Uncertainty principles compared for a quadratic-plus-quartic potential in three dimensions

(a) A particle in three dimensions has H = −∇² + V with V = r⁴/4 − r²/4 (ħ²/2m = 1). E₀ is its lowest energy. Find which inequalities for the kinetic energy T bound E₀, and how well.
(b) As in (a), with V = r⁴/4 − r²/2.

Bounds are rounded outwards (lower ones down, upper ones up). Gaps and percentages come from the rounded numbers as printed.

(a) The ground state has no node, so work among radial states. Here ∇²ψ = ψ″ + 2ψ′/r, with weight r².

The radial field r^q has divergence (q + 2)r^(q − 1), so Cauchy–Schwarz gives 4T⟨r^(2q)⟩ ≥ (q + 2)²⟨r^(q − 1)⟩². The power means ⟨r^k⟩^(1/k) grow with k.

Hardy, q = −1. T ≥ (1/4)⟨1/r²⟩, so H ≥ U = r⁴/4 − r²/4 + 1/(4r²), and
  r²(U − 1/4) = r⁶/4 − r⁴/4 − r²/4 + 1/4 = (r² − 1)²(r²/4 + 1/4) ≥ 0
gives E₀ ≥ 1/4 = 0.25.

Coulomb, q = 0. With s = 1/⟨1/r⟩, T ≥ 1/s². But ⟨r²⟩ ≥ s² points the wrong way for −r²/4, so the minimum of s⁴/4 − s²/4 + 1/s², about 0.8528, is not shown to be a bound.

Heisenberg, q = 1. With s = √⟨r²⟩, T ≥ 9/(4s²), while ⟨r⁴⟩ ≥ s⁴ and ⟨r²⟩ = s². So ⟨H⟩ ≥ F = s⁴/4 − s²/4 + 9/(4s²), and
  s²(F − 77/48) = s⁶/4 − s⁴/4 − 77s²/48 + 9/4 = (s² − 11/6)²(s²/4 + 2/3) + 1/108 ≥ 0
gives E₀ ≥ 77/48 > 1.604.

Upper bound. The mean energy of any trial state is at least E₀. The state ψ = e^(−ar²/2) has ⟨rⁿ⁺²⟩/⟨rⁿ⟩ = (n + 3)/(2a), and kinetic energy 3a/2. So ⟨H⟩ = 3a/2 + 15/(16a²) − 3/(8a), which has a minimum near a = 1.00, and a = 1 gives E₀ ≤ 3/2 + 15/16 − 3/8 = 33/16 < 2.063.

A more flexible state does better. Take ψ = (1 + r²/2)φ with φ = e^(−3r²/4), so that ψ′/φ = −3r³/4 − r/2. Averaging over the normalized φ², ⟨rⁿ⁺²⟩/⟨rⁿ⟩ = (n + 3)/3, so ⟨r²⟩ = 1, ⟨r⁴⟩ = 5/3, ⟨r⁶⟩ = 35/9 and ⟨r⁸⟩ = 35/3. Then
  norm = ⟨r⁴/4 + r² + 1⟩ = 5/12 + 1 + 1 = 29/12
  kinetic = ⟨9r⁶/16 + 3r⁴/4 + r²/4⟩ = 35/16 + 5/4 + 1/4 = 59/16
  potential = ⟨r⁸/16 + 3r⁶/16 − r²/4⟩ = 35/48 + 35/48 − 1/4 = 29/24
and E₀ ≤ (59/16 + 29/24)/(29/12) = 235/116 < 2.026.

So 1.604 ≤ E₀ ≤ 2.026, a gap of 20% of the zero-point energy (2.08). Numerically (uncertified) E₀ ≈ 2.0206. On the same scale the lower bounds 0.250 and 1.604 miss it by 85% and 20%, and the upper bounds 2.063 and 2.026 by 2.0% and 0.26%.

(b) Hardy, q = −1. T ≥ (1/4)⟨1/r²⟩, so H ≥ U = r⁴/4 − r²/2 + 1/(4r²), and
  r²(U + 1/16) = r⁶/4 − r⁴/2 + r²/16 + 1/4 = (1/4)r²(r² − 3/2)² + (1/4)(r² − 1)² ≥ 0
gives E₀ ≥ −1/16 > −0.07.

Coulomb, q = 0. With s = 1/⟨1/r⟩, T ≥ 1/s². But ⟨r²⟩ ≥ s² points the wrong way for −r²/2, so the minimum of s⁴/4 − s²/2 + 1/s², about 0.4607, is not shown to be a bound.

Heisenberg, q = 1. With s = √⟨r²⟩, T ≥ 9/(4s²), while ⟨r⁴⟩ ≥ s⁴ and ⟨r²⟩ = s². So ⟨H⟩ ≥ F = s⁴/4 − s²/2 + 9/(4s²), and
  s²(F − 28/25) = s⁶/4 − s⁴/2 − 28s²/25 + 9/4 = (s² − 2)²(s²/4 + 7/50) + (9/25)(s² − 13/6)² ≥ 0
gives E₀ ≥ 28/25 = 1.12.

Upper bound. The state ψ = e^(−ar²/2) has ⟨rⁿ⁺²⟩/⟨rⁿ⟩ = (n + 3)/(2a), and kinetic energy 3a/2. So ⟨H⟩ = 3a/2 + 15/(16a²) − 3/(4a), which has a minimum near a = 0.924, and a = 1 gives E₀ ≤ 3/2 + 15/16 − 3/4 = 27/16 < 1.69.

A more flexible state does better. Take ψ = (1 + 7r²/16)φ with φ = e^(−21r²/32), so that ψ′/φ = −147r³/256 − 7r/16. Averaging over the normalized φ², ⟨rⁿ⁺²⟩/⟨rⁿ⟩ = 8(n + 3)/21, so ⟨r²⟩ = 8/7, ⟨r⁴⟩ = 320/147, ⟨r⁶⟩ = 2560/441 and ⟨r⁸⟩ = 20480/1029. Then
  norm = ⟨49r⁴/256 + 7r²/8 + 1⟩ = 5/12 + 1 + 1 = 29/12
  kinetic = ⟨21609r⁶/65536 + 1029r⁴/2048 + 49r²/256⟩ = 245/128 + 35/32 + 7/32 = 413/128
  potential = ⟨49r⁸/1024 + 63r⁶/512 − 3r⁴/16 − r²/2⟩ = 20/21 + 5/7 − 20/49 − 4/7 = 101/147
and E₀ ≤ (413/128 + 101/147)/(29/12) = 73639/45472 < 1.62.

So 1.12 ≤ E₀ ≤ 1.62, a gap of 27% of the zero-point energy (1.86). Numerically (uncertified) E₀ ≈ 1.613. On the same scale the lower bounds −0.07 and 1.12 miss it by 90% and 27%, and the upper bounds 1.69 and 1.62 by 4.1% and 0.38%.